Anticommutation bounds for the Kitaev model in a field on a 2×3 grid

With Pauli matrices X, Y, Z on 6 sites, H is the sum of
−XᵢXⱼ on i–j = 2–5, 3–6
−2YᵢYⱼ on i–j = 1–2, 4–5
−3ZᵢZⱼ on i–j = 1–4, 2–3, 5–6
−Zᵢ on every site
Bound its lowest eigenvalue E₀.

Bounds, including those on the stars' eigenvalues, are rounded outwards (lower ones down, upper ones up). Percentages come from the printed bounds.

The 13 terms alone give E₀ ≥ −8×1 − 2×2 − 3×3 = −21. If strings P anticommute in pairs, (Σ cP)² = Σ c². Split H into such groups, and add up their minima:
  −X₂X₅ − 2Y₁Y₂ − 3Z₂Z₃ ≥ −√14
  −X₃X₆ − 3Z₅Z₆ ≥ −√10
  −2Y₄Y₅ − 3Z₁Z₄ ≥ −√13
  the 6 terms left, one by one, ≥ −6
So E₀ ≥ −√14 − √10 − √13 − 6×1 ≥ −16.510.

Halving some terms between two groups does better:
  −0.5X₂X₅ − Y₁Y₂ − 3Z₂Z₃ ≥ −√10.25
  −0.5X₂X₅ − Y₄Y₅ − 3Z₅Z₆ ≥ −√10.25
  −0.5X₃X₆ − Z₃ ≥ −√1.25
  −0.5X₃X₆ − Z₆ ≥ −√1.25
  −Y₁Y₂ − 3Z₁Z₄ ≥ −√10
  −Y₄Y₅ − Z₅ ≥ −√2
  −Z₁ ≥ −1
  −Z₂ ≥ −1
  −Z₄ ≥ −1
So E₀ ≥ −2×√10.25 − 2×√1.25 − √10 − √2 − 3×1 ≥ −16.216.

Or split H into stars, each with the field on a site and half of each of its bonds. Their lowest eigenvalues are at least −2.693 for {1,4}, −2.739 for {2,5} and −2.55 for {3,6}, so E₀ ≥ −15.964.

From above, take a stabilizer state with Z₁ = Z₂ = Z₃ = Z₄ = Z₅ = Z₆ = +1. Then Z₁Z₄ = Z₁·Z₄ = +1, Z₂Z₃ = Z₂·Z₃ = +1 and Z₅Z₆ = Z₅·Z₆ = +1. The other 4 terms average 0, as each anticommutes with one of these (X₂X₅ with Z₂, X₃X₆ with Z₃, Y₁Y₂ with Z₁, Y₄Y₅ with Z₄). So E₀ ≤ −3×3 − 6×1 = −15.

Diagonalization certifies −15.62145 ≤ E₀ ≤ −15.62144. Relative to that upper bound, the groups are 3.8% off, the stars 2.2% and the stabilizer state 4.0%. A moment bound minimizes ⟨H⟩ requiring only ⟨O†O⟩ ≥ 0, for O in the span of 1 and:
  the 18 single Paulis (22 moments after symmetry): E₀ ≥ −17.021, 9.0% off
  the 13 terms, knowing only which anticommute (Lovász): E₀ ≥ −15.878, 1.6% off
  the terms, with their true products (37 moments): E₀ ≥ −15.713, 0.59% off
  + all strings on a site or bond (121 moments): E₀ ≥ −15.62163, 0.0012% off
  + products of touching terms (145 moments): E₀ ≥ −15.62145, <0.001% off
  + products of any two terms (233 moments, 0.1 s): E₀ ≥ −15.62145, <0.001% off

Uncertified means of each type of term:
term | Lovász | last relaxation | a ground state
XX | 0.234 | 0.126 | 0.126
YY | 0.310 | 0.246 | 0.246
ZZ | 0.945 | 0.949 | 0.949
Z | 0.945 | 0.974 | 0.974